Second-order bounds on the O–P π bond order in triplet HOP

HOP lies in the yz plane, with z pointing from O to P and H on the +y side. It has O–H = 0.97 Å, O–P = 1.66 Å and ∠HOP = 114°. Ĥ is the Coulomb Hamiltonian of 12 electrons (12 more are frozen) in 9 orbitals: 6a′² 7a′² 8a′² 2a″² 9a′² 10a′¹ 3a″¹ of Hartree–Fock (ROHF) in cc-pVDZ, and the 2 virtual combinations closest to the STO-3G space. Its rounded integrals define a finite-basis problem, not the continuum one. Energies are in Eh, with totals counted from E(ROHF) = −416.158 Eh. The spin-averaged Fock levels are 6a′ −1.361 (76% on O), 7a′ −0.789, 8a′ −0.632 (65% on O), 2a″ −0.546 (92% on O), 9a′ −0.509 (54% on P), 10a′ −0.137 (96% on P), 3a″ −0.122 (92% on P), 11a′ 0.376 (64% on P) and 12a′ 0.571 (55% on H). Percentages are uncertified weights of orbitals on atoms and, below, of vectors in excitations i → a of the ROHF determinant (only the largest are listed).

ψ is the lowest of 1722 ³A″ states (in Cs), and A is the O–P π bond order, ½(u†v + v†u) summed over spin, for their atomic p_x orbitals u and v. Operators are projected on these states. Atomic orbitals are the valence STO-3G functions, projected on the active orbitals and Löwdin-orthogonalized. Enclose ⟨A⟩ in ψ with a width quadratic in the error of the trial states φ: configuration interaction truncated by excitation rank. A sharp floor under the second level may be used. Bounds are rounded outwards. Widths are taken from the printed bounds; other table entries, intermediate steps and diagnostics use unrounded values.

As exceptions, shares of the width and ratios quoted in the text come from the printed numbers. The bound s on the sine of φ's angle to ψ is rounded up.

The one-electron matrix of A has the rounded eigenvalues −0.5, 0 (×7), 0.5. Filling the unrounded ones from either end with 7 up spins and 5 down spins gives A₋ = −1 ≤ A ≤ A₊ = 1. The second ³A″ level (91% 9a′ → 10a′), rounded down, is β = 0.162. A verified Cholesky factorization of Ĥ − β plus a rank-one term proves that only ψ lies below it (this step needs the whole matrix, and is not timed below). Let E and a be the means in φ, r = (Ĥ − E)φ, σ = ‖r‖ and f = (A − a)φ. By Temple and Eckart, the sine of φ's angle to ψ is at most s = σ/√(σ² + (β − E)²).

For x ⊥ φ, subtracting [Ĥ, |x⟩⟨φ| − |φ⟩⟨x|] from A leaves ⟨A⟩ unchanged since ψ is an eigenstate (the hypervirial theorem). In φ, the mean becomes a′ = a − 2⟨r, x⟩ and the spread ρ = ‖f − Kx‖, where K is Ĥ − E projected off φ. Splitting ψ along and across φ then puts ⟨A⟩ between a′ ∓ 2sρ + s²(A∓ − a′ ∓ 2σ‖x‖), and solving Kx ≈ f removes the term linear in s.

CISDTQ has E = −0.0520 and σ = 0.01102, so s = 0.01102/√(0.01102² + 0.2140²) ≈ 0.0515. It has a = 0.30128, ‖f‖ = 0.3990 and ⟨r, f⟩ = 3.85×10⁻⁵. On f, K has mean 0.43397 and root mean square 0.57392, so the best multiple is x = (0.43397/0.57392²) f = 1.32 f, with ρ = 0.3990×√(1 − (0.43397/0.57392)²) ≈ 0.261. With x minimizing ρ among m vectors f, Kf, …:
m | ms | ρ | ‖x‖ | a′ | 2sρ | lower | upper
0 | – | 0.399 | 0 | 0.30128 | 0.0410 | 0.256 | 0.345
1 | 15 | 0.261 | 0.526 | 0.30118 | 0.0269 | 0.270 | 0.330
2 | 26 | 0.153 | 0.987 | 0.30104 | 0.0158 | 0.281 | 0.319
4 | 47 | 0.0454 | 1.28 | 0.30121 | 0.00467 | 0.293 | 0.308
8 | 72 | 0.00548 | 1.32 | 0.30123 | 0.000563 | 0.2971 | 0.3038
16 | 110 | 0.000455 | 1.32 | 0.30123 | 4.68×10⁻⁵ | 0.2976 | 0.3033
32 | 190 | 2.87×10⁻⁷ | 1.32 | 0.30123 | 2.95×10⁻⁸ | 0.2977 | 0.3032

At m = 16 the bounds are 0.30123 − 4.68×10⁻⁵ − 0.00265×(1.301 + 0.029) and 0.30123 + 4.68×10⁻⁵ + 0.00265×(0.699 + 0.029). The two terms in ρ are then 1.6% of the width, against 92% at m = 0. The last x is 93% 2a″ → 3a″, and its largest contributions to a′ − a are −1.3×10⁻⁵ (7a′ 8a′ 2a″ 9a′² → 3a″ 11a′² 12a′²), −9.3×10⁻⁶ (8a′² 2a″ 9a′² → 3a″ 11a′² 12a′²) and 9.0×10⁻⁶ (7a′² 8a′ 2a″ 9a′ → 3a″ 11a′² 12a′²).

Diagonalization gives 0.301227, from which these errors are counted. Each row uses the first m within 15% of its best width, and the last column divides its width by 0.0339, the distance from ROHF's 0.2673 to the uncertified true 0.3012 (A₋ or A₊ marks a bound no better than that):
φ | dimension | σ | s | error of a | of the last a′ | width at m = 0 | m used | lower | upper | relative width
ROHF | 1 | 0.307 | 0.885 | −0.034 | 0.020 | 2.0 | 0 | A₋ | A₊ | 59
CIS | 32 | 0.304 | 0.881 | −0.035 | 0.019 | 2.0 | 0 | A₋ | A₊ | 59
CISD | 250 | 0.0717 | 0.320 | 0.00063 | 0.00028 | 0.72 | 8 | 0.14 | 0.40 | 7.7
CISDT | 824 | 0.0491 | 0.225 | −0.0016 | 0.00010 | 0.47 | 8 | 0.22 | 0.35 | 3.8
CISDTQ | 1449 | 0.0110 | 0.0515 | 5.1×10⁻⁵ | 4.0×10⁻⁶ | 0.089 | 16 | 0.2976 | 0.3033 | 0.17
CISDTQ5 | 1698 | 0.000694 | 0.00325 | −5.2×10⁻⁷ | 1.7×10⁻⁸ | 0.0053 | 32 | 0.301213 | 0.301235 | 0.00065

For ROHF and CIS the commutator gains less than 15%. From CIS to CISDTQ5, s falls 270-fold, the plain width 380-fold and the corrected one 91000-fold. The ROHF value, 0.2673103, is first excluded by CISDTQ, and CISDTQ5 proves that correlation in this space raises ⟨A⟩ by 0.033902 to 0.033925. Of the uncertified shift, 0.0339, changes of occupation (chiefly 7a′ −0.016, 8a′ −0.013, 9a′ −0.020, 11a′ +0.029 and 12a′ +0.025) supply −0.0048. The other 0.0387 is off-diagonal, A_pq times the density matrix, with its largest term from 2a″–3a″ (2×0.423×0.0458 ≈ 0.039).

Changing O–P from 1.66 Å, with new orbitals, CISDTQ5 gives:
O–P | ROHF | range | s | m | ρ | a′ | lower | upper
1.40 Å | 0.323 | [−1, 1] | 0.0030 | 32 | 1.4×10⁻⁷ | 0.339603 | 0.339591 | 0.339609
1.90 Å | 0.207 | [−1, 1] | 0.0038 | 32 | 2.4×10⁻⁶ | 0.258109 | 0.258091 | 0.258119
2.20 Å | 0.135 | [−1, 1] | 0.0041 | 32 | 1.1×10⁻⁵ | 0.192426 | 0.192406 | 0.192440
2.70 Å | 0.057 | [−1, 1] | 0.0022 | 32 | 6.6×10⁻⁵ | 0.0765059 | 0.0765008 | 0.0765104

So ⟨A⟩ falls at each step from 1.40 Å to 2.70 Å.